He⁺ in a spherical cavity with a screening cloud and a Neumann wall: local-energy bounds

In atomic units, H = −½∇² − 2/r + 0.6 − 0.008r² acts in the 3D continuum region r < 5, with ∂ψ/∂r = 0 at r = 5. The terms after the first two are the potential of a uniform cloud of charge −2 that fills the ball. Bound E, the lowest level with ℓ = 3, from both sides. Levels are counted within that sector.

Bounds are rounded outwards (lower ones down, upper ones up). Gaps come from the printed numbers.

Put r = 5x and write the radial function as r³ f(x). On 0 < x < 1,
  Hf = [−x f″ − 8f′ − (20 − 30x + 10x³)f]/(50x).
The boundary condition is f′(1) = −3f(1). If f > 0 inside, E lies between the extremes of the local energy e = Hf/f (Barta). For e to stay finite, f needs f′(0) = −(5/2)f(0) (the cusp).

For f = a₀ + a₁x + a₂x² that means 5a₀ + 2a₁ = 0 and 3a₀ + 4a₁ + 5a₂ = 0, so f = 10 − 25x + 14x². It has a zero between 0 and 3/4, since f(3/4) = −7/8, and gives no bound.

Degree 7 allows:
  f = 216 − 540x + 734x² − 692x³ + 460x⁴ − 214x⁵ + 64x⁶ − 9x⁷,
  f′ = −540 + 1468x − 2076x² + 1840x³ − 1070x⁴ + 384x⁵ − 63x⁶,
  f″ = 1468 − 4152x + 5520x² − 4280x³ + 1920x⁴ − 378x⁵,
  50x·Hf = 4068x − 10120x² + 13460x³ − 11720x⁴ + 5748x⁵ + 102x⁶ − 2500x⁷ + 1870x⁸ − 640x⁹ + 90x¹⁰,
  e = (2034 − 5060x + 6730x² − 5860x³ + 2874x⁴ + 51x⁵ − 1250x⁶ + 935x⁷ − 320x⁸ + 45x⁹)/(5400 − 13500x + 18350x² − 17300x³ + 11500x⁴ − 5350x⁵ + 1600x⁶ − 225x⁷).
Expand both polynomials in x^j(1 − x)^(9 − j):
j | numerator | denominator | ratio
0 | 2034 | 5400 | 0.376667
1 | 13246 | 35100 | 0.377379
2 | 39474 | 104750 | 0.376840
3 | 70426 | 186750 | 0.377114
4 | 81968 | 217450 | 0.376951
5 | 64155 | 170300 | 0.376718
6 | 33540 | 89050 | 0.376642
7 | 11205 | 29725 | 0.376955
8 | 2150 | 5700 | 0.377193
9 | 179 | 475 | 0.376842
The denominators are positive, so f has no other zero and e is a weighted mean of the ratios. Rows 6 and 1 prove 0.376642 ≤ E ≤ 0.377379. Subdivision sharpens that to 0.376666 ≤ E ≤ 0.377032, with e least at x = 0.

The next level in the sector is Δ ≈ 0.916 higher. Polynomials fitted to flatten e about a numerical solution's energy, checked exactly, give:
degree | lower | upper | gap/Δ | seconds
4 | 0.32 | 0.43 | 0.12 | 0.01
6 | 0.3764 | 0.3775 | 0.0012 | 0.01
8 | 0.376910 | 0.376939 | 3.2e-5 | 0.01
10 | 0.37692458 | 0.37692529 | 7.8e-7 | 0.02

At E ≈ 0.376925 the eigenfunction's series begins 1 − 2.5x + 3.40x² − 3.19x³ + 2.09x⁴ − 0.872x⁵, and f/216 begins 1 − 2.5x + 3.40x² − 3.20x³ + 2.13x⁴ − 0.991x⁵. The printed f of degree 7 has ⟨r⟩ ≈ 4.206, against 4.206 for the eigenfunction (both uncertified). Its bounds are 4.0e-4 Δ apart, while its mean energy is only 1.3e-9 Δ above E (from unrounded values).

Local-energy bounds on the lowest level at four values of ℓ:
ℓ | lower | upper
0 | −1.40604 | −1.40603
1 | −0.02316 | −0.02315
2 | 0.17727 | 0.17728
3 | 0.37692 | 0.37693
So E lies above the lowest levels of ℓ = 0, 1 and 2.